Certified correlations of the spin-½ Heisenberg ladder with unequal legs, and with ring exchange

Each cell n ∈ ℤ has spins aₙ and bₙ of length ½ (ħ = 1), and

H = Σₙ [aₙ·aₙ₊₁ + 0.75 bₙ·bₙ₊₁ + 2 aₙ·bₙ − 0.5 R(aₙ, bₙ, bₙ₊₁, aₙ₊₁)],

where R is the cyclic permutation of four spins plus its inverse. Bound the mean of O = bₙ·aₙ₊₁, averaged over n, in every ground state, and then other correlations.

Bounds, including those on probabilities, are rounded outwards (lower ones down, upper ones up). Widths and probabilities come from the printed bounds.

The spectrum of O runs from −0.75 to 0.25. A matrix-product state of bond dimension χ = 48 has energy at most U = −2.37129 per cell. A ground state of H is a trial state for H + tΣₙO, so if that operator's energy is at least L(t), then t⟨O⟩ ≥ L(t) − U.

For t = 0.5, that operator is the sum of the translates of

K = 0.58 a₁·a₂ + 0.42 a₂·a₃ + 0.3 b₁·b₂ + 0.45 b₂·b₃ − 0.48 a₁·b₁ + 3 a₂·b₂ − 0.52 a₃·b₃ − 0.24 R(a₁, b₁, b₂, a₂) − 0.26 R(a₂, b₂, b₃, a₃) + 0.18 b₁·a₂ + 0.32 b₂·a₃.

The sectors of K begin at −2.312 for total spin 0, −2.310 for 1, −2.017 for 2 and 0.0625 for 3. So ⟨O⟩ ≥ (−2.312 + 2.37129)/0.5 ≥ 0.118.

For t = −1, take

K = 0.5 a₁·a₂ + 0.5 a₂·a₃ + 0.5 b₁·b₂ + 0.25 b₂·b₃ − 0.5 a₁·b₁ + 3 a₂·b₂ − 0.5 a₃·b₃ − 0.25 R(a₁, b₁, b₂, a₂) − 0.25 R(a₂, b₂, b₃, a₃) − 0.5 b₁·a₂ − 0.5 b₂·a₃.

The sectors of K begin at −2.5543 for total spin 0, −2.523 for 1, −2.034 for 2 and −0.3125 for 3. So ⟨O⟩ ≤ (−2.555 + 2.37129)/(−1) ≤ 0.184.

Averaged over translations, any state's density matrix on the consecutive sites a₁, b₁, a₂, b₂, a₃, b₃, a₄, b₄, a₅, b₅ (written a₁…b₅) has equal marginals on its first and last eight spins. Minimizing the energy over all such matrices, at round values of t picked with hindsight from the optimization below, gives:

t | L(t) | ⟨O⟩
−0.5 | −2.4490 | ≤ 0.1555
−0.2 | −2.40199 | ≤ 0.1535
−0.1 | −2.38670 | ≤ 0.1541
0.1 | −2.35671 | ≥ 0.1458
0.2 | −2.34203 | ≥ 0.1463
0.5 | −2.2995 | ≥ 0.1435

With t optimized for each side, and shown rounded, the interval closes as follows. Each row rests on separate certificates, which are not printed. At infinite t, H drops out, which leaves a bound on O alone, such as an end of its spectrum. Widths are fractions of the operator's spectral range.

best cluster tried of each length, by L(0) | L(0) | best t (lower, upper) | ⟨O⟩ | width | time
a₁…b₂ | −2.879 | 2.88, −∞ | 0.071 to 0.25 | 18% | 0.04 s
a₁…a₃ | −2.407 | 1.3, −2.0 | 0.107 to 0.197 | 9.0% | 0.05 s
a₁…b₃ | −2.3810 | 0.56, −0.83 | 0.119 to 0.176 | 5.7% | 0.06 s
a₁…a₄ | −2.3806 | 0.87, −1.0 | 0.133 to 0.173 | 4.0% | 0.08 s
a₁…b₄ | −2.3806 | 0.87, −1.0 | 0.133 to 0.173 | 4.0% | 0.2 s
a₁…a₅ | −2.37167 | 0.188, −0.19 | 0.1458 to 0.1538 | 0.80% | 0.3 s
a₁…b₅ | −2.37161 | 0.167, −0.18 | 0.1463 to 0.1535 | 0.72% | 2 s

Without any U, a₁…b₅ allows −0.75 to 0.25; with U = −0.937 (χ = 1), −0.379 to 0.25; with U = −2.136 (χ = 2), 0.028 to 0.227; with U = −2.3702 (χ = 4), 0.141 to 0.158.

The same method bounds other means. The last two columns, from the density matrix that gives L(0) and from the trial state, are uncertified.

operator | spectral range | proved on a₁…b₅ | width | at L(0) | trial state
aₙ·aₙ₊₁ | 1 | −0.203 to −0.191 | 1.2% | −0.197 | −0.197
aₙ·bₙ | 1 | −0.661 to −0.650 | 1.1% | −0.656 | −0.656
R(aₙ, bₙ, bₙ₊₁, aₙ₊₁) | 4 | 1.424 to 1.437 | 0.33% | 1.430 | 1.429
bₙ·aₙ₊₁ | 1 | 0.1463 to 0.1535 | 0.72% | 0.1500 | 0.1498
bₙ·aₙ₊₂ | 1 | −0.027 to −0.012 | 1.5% | −0.021 | −0.020
aₙ·aₙ₊₂ | 1 | 0.013 to 0.027 | 1.4% | 0.021 | 0.020
bₙ·aₙ₊₃ | 1 | −0.018 to 0.021 | 3.9% | 0.011 | 0.005
aₙ·aₙ₊₃ | 1 | −0.021 to 0.018 | 3.9% | −0.011 | −0.005
bₙ·aₙ₊₄ | 1 | −0.109 to 0.151 | 26% | −0.021 | −0.001

These averages over n have consequences. The spins aₙ and bₙ are entangled for at least some n, as −0.65 < −0.25, the limit for separable states, and form a singlet with mean probability 90.0 to 91.1%. The signs of ⟨bₙ·aₙ₊₃⟩, ⟨aₙ·aₙ₊₃⟩ and ⟨bₙ·aₙ₊₄⟩ stay open.